Stretching zero-point energy of singlet CCl₂

Consider the 2 bonds of singlet CCl₂, leaving out all other motion: 1 and 2 are C–Cl (1.725 Å, a = 1.92 Å⁻¹). With Δrᵢ a bond's extension and aᵢ its Morse parameter, let xᵢ = aᵢΔrᵢ ∈ ℝ, pᵢ = −i∂/∂xᵢ and yᵢ = 1 − exp(−xᵢ). Wilson's kinetic matrix and B3LYP/def2-TZVPP force constants, rounded and without couplings under 0.4%, give symmetric matrices g and f. In cm⁻¹, H = p·gp + y·fy, with

p·gp = 6.96(p₁² + p₂²) − 3.5p₁p₂,
y·fy = 19600(y₁² + y₂²) + 7900y₁y₂.

Bound its lowest eigenvalue E. All claims are about this model, not about experiment.

Bounds, including any figure marked "at least" or "at most", are rounded outwards (lower ones down, upper ones up); within lower bounds, ε and d·η/2 are rounded up, and the bonds' energies down, while the full N is shrunk slightly. The percentages below come from the printed numbers.

Uncoupled, each bond would be a Morse oscillator with energy √(gᵢᵢfᵢᵢ) − gᵢᵢ/4, in all 2·367.605 = 735.210. Since |2gᵢⱼpᵢpⱼ| ≤ ε(gᵢᵢpᵢ² + gⱼⱼpⱼ²) for ε = |gᵢⱼ|/√(gᵢᵢgⱼⱼ), and likewise for f, paying for the cross terms leaves the shares (0.748, 0.748) of the gᵢᵢ and (0.798, 0.798) of the fᵢᵢ. So E ≥ 2·284.05 = 568.1, and with one quantum in bond 1 the next level is at least 1128.4.

Completing a square with any vector field F(x) gives p·gp ≥ div F − F·g⁻¹F. Take F = N(y − η) for a matrix N with diagonal d, so that div F = Σdᵢ(1 − yᵢ), and put η = f⁻¹d/2. What remains is a quadratic form, and

E ≥ tr N − d·η/2 whenever f − Nᵀg⁻¹N ⪰ 0.

For N = diag(350.2, 350.2) that matrix has the pivots 790, 21.1, and E ≥ 700.4 − 2.61. The choice N = √(gf) makes the matrix vanish. Its trace is half the sum of the harmonic frequencies 700.6, 738.4, which before their rounding is at least 719.483. It has d = (359.74, 359.74) and η = (0.00764, 0.00764), whose unrounded values give d·η/2 ≤ 2.748. A rounded version that passes the test exactly is N = [359.73, −9.46; −9.46, 359.73], which gives 716.712.

From above, take the product of exp(−bᵢ(1 − mᵢ)xᵢ + bᵢyᵢ), with b = (53.07, 53.07) and means ⟨y⟩ = m = (0.00784, 0.00784). Its energy is 366.47 (kinetic) + 366.43 (variances) + 2.90 (m·fm). Ritz's method multiplies it by polynomials in y. Each distance below is to the best opposite bound, 716.81063 or 716.81097, relative to the anharmonic correction 2.748.

method | bound | distance | time
N diagonal | ≥ 697.79 | 692% | 10 ms
N full (4 entries) | ≥ 716.735 | 2.8% | <1 ms
degree 0 (1 function) | ≤ 735.8 | 691% | 10 ms
degree 2 (6 functions) | ≤ 717.42 | 22% | 9 ms
degree 4 (15 functions) | ≤ 716.837 | 0.96% | 10 ms
degree 6 (28 functions) | ≤ 716.8119 | 0.046% | 10 ms
degree 8 (45 functions) | ≤ 716.81097 | 0.012% | 10 ms

Temple's inequality, with the variance 0.1370 at degree 8 and the next level's bound 1128.4, gives E ≥ 716.81063. That beats the full N. So 716.81063 ≤ E ≤ 716.81097 for singlet CCl₂, and the uncoupled value is too high by at least 18.

Relative to the diagonal, bonds 1 and 2 are coupled by −0.251 in g and 0.202 in f, and their y's have correlation −0.226 in the Ritz state. Ignoring it costs at most 20 from below (N diagonal) and at most 19 from above (a product).

Gaps and ratios use the printed bounds unless stated. Intermediate decimals and uncertified values are each rounded from full precision. The final lower bound is from Temple's inequality. The rounded N that is printed proves less.